A one-dimensional complex A₂BC with contact forces

The real line holds two bosons A of mass 3 and charge −1, one particle B of mass 1 and charge −1 and one particle C of mass 1 and charge 4. H = Σpᵢ²/2mᵢ + Σgᵢⱼδ(xᵢ − xⱼ) over six pairs (ħ = 1), with the charges' products g(AA) = 1, g(AB) = 1, g(AC) = −4 and g(BC) = −4. Is A₂BC stable, and where is the bottom E of its spectrum?

Decimal bounds, including those on the margin of stability, are rounded outwards (lower ones down, upper ones up). Percentages come from the printed bounds.

A pair of reduced mass μ has the cusp exp(−κ|x|), with κ = −μg: κ(AA) = −1 × 3/2 = −3/2, κ(AB) = −1 × 3/4 = −3/4, κ(AC) = 4 × 3/4 = 3 and κ(BC) = 4 × 1/2 = 2. So AC is bound at −½ × 3 × 4 = −6 and BC is bound at −½ × 2 × 4 = −4.

Hall–Post: the internal kinetic energy is the sum of the pairs' relative ones with weights (mᵢ + mⱼ)/8, and each weight divides that pair's energy. Dropping the AA and AB repulsion leaves E ≥ −2 × 6/(1/2) − 4/(1/4) = −40.

Barta: E is at least the least Hψ/ψ of any positive ψ. The product ψ of the six cusps cancels every δ, and decays in each gap at the rate a = Σκ of the pairs spanning it. With vᵢ = −∂ᵢ ln ψ/mᵢ, the six orderings up to reflection have
ordering | a | v | Hψ/ψ = −Σ½mv² | probability
AABC | 3/4, 9/2, 8 | −1/4, −5/4, −7/2, 8 | −3/32 − 75/32 − 49/8 − 32 = −649/16 | 11/712
AACB | 3/4, 9/2, 1/2 | −1/4, −5/4, 4, 1/2 | −3/32 − 75/32 − 8 − 1/8 = −169/16 | 22/89
ABAC | 3/4, 11/4, 8 | −1/4, −2, −7/4, 8 | −3/32 − 2 − 147/32 − 32 = −619/16 | 9/356
ABCA | 3/4, 11/4, 3/4 | −1/4, −2, 2, 1/4 | −3/32 − 2 − 2 − 3/32 = −67/16 | 24/89
ACAB | 3/4, 11/4, 1/2 | −1/4, −2, 3/4, 1/2 | −3/32 − 2 − 27/32 − 1/8 = −49/16 | 36/89
BAAC | 1/2, 11/4, 8 | −1/2, −3/4, −7/4, 8 | −1/8 − 27/32 − 147/32 − 32 = −601/16 | 27/712
The least value, in AABC, proves E ≥ −649/16 = −40.5625. The probabilities go as 1/Πa, and averaging gives E ≤ −22807/2848 ≤ −8.0080.

The v need not be a gradient. Squaring ∂ᵢ + mᵢvᵢ proves E ≥ −max Σ½mv² whenever the separation speeds of two neighbours, before and after their exchange, add up to at least −2g: −2 for AA, −2 for AB, 8 for AC and 8 for BC. The optimum rounds to this, with v reversed and negated in mirror images.
ordering | v | Σ½mv²
AABC | 0, −0.51, −3.19, 4.74 | 16.712
AACB | −0.65, −1.65, 3.43, 3.5 | 16.72495
ABAC | −0.05, −1.77, −1.09, 5.17 | 16.7168
ABCA | −1.34, −3.44, 0.56, 2.3 | 16.702
ACAB | −2.35, −0.95, 1.97, 2.07 | 16.6988
BAAC | −0.08, −0.36, −1.36, 5.24 | 16.7008
In BAAC, for instance, BA has −0.28 − 1.72 = −2 with ABAC, AA has 2 × (−1) = −2 and AC has 6.6 + 1.4 = 8 with BACA. Hence E ≥ −16.72495.

For an upper bound, let the rate in a gap depend freely on the two groups that it separates: a = 3.4 for A–ABC, 1.8 for B–A₂C, 6.3 for C–A₂B, 5.5 for A₂–BC and 4.9 for AB–AC.
ordering | probability, rounded to sum to 1 | v | Σ½mv² | contacts Σga
AABC | 0.0727 | −17/15, −0.7, −0.8, 6.3 | 22.83 | 3.4 + 5.5 − 25.2 = −16.3
AACB | 0.2545 | −17/15, −0.7, 3.7, 1.8 | 11.13 | 3.4 − 22 − 7.2 = −25.8
ABAC | 0.0816 | −17/15, −1.5, −7/15, 6.3 | 23.22 | 3.4 + 4.9 − 25.2 = −16.9
ABCA | 0.1513 | −17/15, −1.5, 1.5, 17/15 | 6.103 | 3.4 − 19.6 − 13.6 = −29.8
ACAB | 0.2857 | −17/15, −1.5, 31/30, 1.8 | 6.273 | −13.6 − 19.6 + 1.8 = −31.4
BAAC | 0.1542 | −1.8, −31/30, −7/15, 6.3 | 23.39 | 1.8 + 4.9 − 25.2 = −18.5
The unrounded entries give E ≤ −12.7521, and sums of 3, 8 and 24 such functions, with identical particles told apart and then symmetrized, give −13.0650, −13.4979 and −13.6914 (0.76 s).

Against E ≤ −13.6914, relative gaps are 192% for Hall–Post, 196% for Barta and 22% for the unrounded v, whose bound is −16.7093 (9 ms). Dropping the AA repulsion lowers that to −17.861. Dropping the AB repulsion lowers that to −18.671. Uncertified, the optimum's multipliers (and the trial state) give probability 0.180 (0.264) to ACAB, 0.208 (0.243) to AACB and 0.242 (0.181) to BAAC, the trial state's three likeliest orderings, while ⟨δ⟩ is 0.69 (1.62) for AA, 0.63 (1.10) for AB, 3.35 (3.01) for AC and 2.15 (1.77) for BC.

The same bound on the fragments gives thresholds of at least −13.2426 for B + A₂C, at least −10.0753 for A + ABC, −6 for AB + AC, −4 for A₂ + BC and 0 for C + A₂B. So A₂BC is stable, by at least 0.4488, or about 3.3% of |E|.